When does the well e^(−r) + 2e^(−8r) first bind in the s wave? Pointwise and averaged bounds

Take H = −∇² − g v(r) (ħ = 1, mass ½) in the continuum in three dimensions, with v(r) = e^(−r) + 2e^(−8r). Bound states with ℓ = 0 appear at g = g₁, g₂, …. Write the radial function at zero energy as f/r, and bound g₁ by iterating from f₀ = 1 − e^(−r). Compare the start 1 − e^(−2r), and the case of v multiplied by e^(−r).

Bounds are rounded outwards (lower ones down, upper ones up), and Temple's parameter ρ is rounded down. Errors and gaps come from the printed numbers.

Let h = Gf be the bounded solution of −h″ = v f with h(0) = 0. G has a positive kernel and eigenvalues 1/gⱼ, so g₁ lies between the extremes of f/Gf for any positive f (Collatz–Wielandt). Put fₙ₊₁ = Gfₙ.

v f₀ = e^(−r) − e^(−2r) + 2e^(−8r) − 2e^(−9r)
f₁ = 1961/2592 − e^(−r) + e^(−2r)/4 − e^(−8r)/32 + 2e^(−9r)/81
f₀/f₁ has its minimum 1/(1961/2592) = 2592/1961 ≈ 1.3218 at r = ∞, and has its maximum, from the slopes, 1/(19/36) = 36/19 ≈ 1.8947 at r = 0. Indeed f₀ − (2592/1961)f₁ = z(1 − z)(631 − 17z − 17z² − 17z³ − 17z⁴ − 17z⁵ − 17z⁶ + 64z⁷)/1961 ≥ 0, with z = e^(−r).
v f₁ = 1961e^(−r)/2592 − e^(−2r) + e^(−3r)/4 + 1961e^(−8r)/1296 − 65e^(−9r)/32 + 85e^(−10r)/162 − e^(−16r)/16 + 4e^(−17r)/81
f₂ = 257962111/479416320 − 1961e^(−r)/2592 + e^(−2r)/4 − e^(−3r)/36 − 1961e^(−8r)/82944 + 65e^(−9r)/2592 − 17e^(−10r)/3240 + e^(−16r)/4096 − 4e^(−17r)/23409
f₁/f₂ has its minimum (1961/2592)/(257962111/479416320) ≈ 1.4060 at r = ∞, and has its maximum, from the slopes, (19/36)/(13897/39168) = 20672/13897 ≈ 1.4875 at r = 0. Then f₃ and f₄ are found in the same way, but not written out.

G is symmetric, so aᵢ₊ⱼ = ∫₀^∞ v fᵢ fⱼ dr depends only on i + j, and each aₖ/aₖ₊₁ is a Rayleigh quotient above g₁.
a₀ = 1 − 1 + 1/3 + 1/4 − 4/9 + 1/5 = 61/180 ≈ 0.3388889
a₁ = 8221907/34898688 ≈ 0.2355936, a₀/a₁ = 59133888/41109535 ≈ 1.438447
a₂ ≈ 0.1645332, a₁/a₂ ≈ 1.431891
a₃ ≈ 0.1150056, a₂/a₃ ≈ 1.430654
a₄ ≈ 0.08040018, a₃/a₄ ≈ 1.430415

Temple's inequality needs a number ρ ≤ g₂. Here Tr G = ∫ r v dr = 33/32 = 1.03125, so g₁ ≤ a₁/a₂ ≤ 1.432 gives g₂ ≥ 1/(33/32 − 1/1.432) ≥ 3. With ρ = 3, g₁ ≥ (ρaₖ₊₁ − aₖ)/(ρaₖ₊₂ − aₖ₊₁) if the numerator is positive, and k = 0 gives about 0.367892/0.258006. The row for fₙ gives the extremes of fₙ₋₁/fₙ, and then Temple's lower and Rayleigh's upper bound from the unrounded moments up to a₂ₙ, each pair with its relative gap.

iterate | least ratio | greatest | gap/g₁ | Temple | Rayleigh | gap/g₁
f₁ | 1.32 | 1.90 | 41% | 1.4259 | 1.4319 | 0.42%
f₂ | 1.406 | 1.488 | 5.7% | 1.43019 | 1.430415 | 0.016%
f₃ | 1.4252 | 1.4403 | 1.1% | 1.4303506 | 1.4303590 | 0.00059%
f₄ | 1.4293 | 1.4322 | 0.20% | 1.43035652 | 1.430356844 | 0.000023%

A validated node count gives 1.430356756 < g₁ < 1.430356758, and g₂ ≈ 7.279. Measured from the middle of that interval, the last step divided the least ratio's error by 4.9 and Rayleigh's by 26. Knowing g₂ ≥ 7.27 would raise Temple's bound at f₂ to 1.43035622, and cut its error from 0.012% to 0.000038%.

Starting instead from f₀ = 1 − e^(−2r):
v f₀ = e^(−r) − e^(−3r) + 2e^(−8r) − 2e^(−10r)
f₁ = 6481/7200 − e^(−r) + e^(−3r)/9 − e^(−8r)/32 + e^(−10r)/50
f₀/f₁ has its minimum 1/(6481/7200) = 7200/6481 ≈ 1.1109 at r = ∞, and has its maximum, from the slopes, 2/(43/60) = 120/43 ≈ 2.7907 at r = 0. Indeed f₀ − (7200/6481)f₁ = z(1 − z)(7200 + 719z − 81z² − 81z³ − 81z⁴ − 81z⁵ − 81z⁶ + 144z⁷ + 144z⁸)/6481 ≥ 0, with z = e^(−r).
v f₁ = 6481e^(−r)/7200 − e^(−2r) + e^(−4r)/9 + 6481e^(−8r)/3600 − 65e^(−9r)/32 + 109e^(−11r)/450 − e^(−16r)/16 + e^(−18r)/25
f₂ = 44294317/66908160 − 6481e^(−r)/7200 + e^(−2r)/4 − e^(−4r)/144 − 6481e^(−8r)/230400 + 65e^(−9r)/2592 − 109e^(−11r)/54450 + e^(−16r)/4096 − e^(−18r)/8100
f₁/f₂ has its minimum (6481/7200)/(44294317/66908160) ≈ 1.3597 at r = ∞, and has its maximum, from the slopes, (43/60)/(56719/126720) = 90816/56719 ≈ 1.6012 at r = 0.
a₀ = 1 − 2/3 + 1/5 + 1/4 − 2/5 + 1/6 = 11/20 = 0.55
a₁ ≈ 0.36649936, a₀/a₁ = 67953600/45281729 ≈ 1.500685
a₂ ≈ 0.25387323, a₁/a₂ ≈ 1.443631
So a₁/a₂ gives g₁ ≤ 1.444, an error of 0.95% instead of 0.11%, and f₁/f₂ lies between 1.359 and 1.61, a gap of 18% instead of 5.7%.

For v multiplied by e^(−r), from f₀ = 1 − e^(−r):
v f₀ = e^(−2r) − e^(−3r) + 2e^(−9r) − 2e^(−10r)
f₁ = 1163/8100 − e^(−2r)/4 + e^(−3r)/9 − 2e^(−9r)/81 + e^(−10r)/50
f₀/f₁ has an interior minimum just above 5.08 at r ≈ 0.24, and has its maximum 1/(1163/8100) = 8100/1163 ≈ 6.9647 at r = ∞. Then f₂ is found in the same way, but not written out.
a₀ = 1/2 − 2/3 + 1/4 + 2/9 − 2/5 + 2/11 = 173/1980 ≈ 0.08737374
a₁ ≈ 0.015863058, a₀/a₁ ≈ 5.508001
a₂ ≈ 0.0028939981, a₁/a₂ ≈ 5.481364
a₃ ≈ 0.00052841498, a₂/a₃ ≈ 5.476753
a₄ ≈ 0.000096499082, a₃/a₄ ≈ 5.475855
Tr G = 89/324 ≈ 0.27469 and g₁ ≤ a₁/a₂ ≤ 5.482 allow ρ = 10.8. Temple's quotient at f₂ is about 0.002812884/0.0005137751, so the moments give 5.47493 ≤ g₁ ≤ 5.47586, while f₁/f₂ lies between 5.35 and 5.62. These gaps are 0.017% and 4.9% of the node count's g₁ ≈ 5.4756.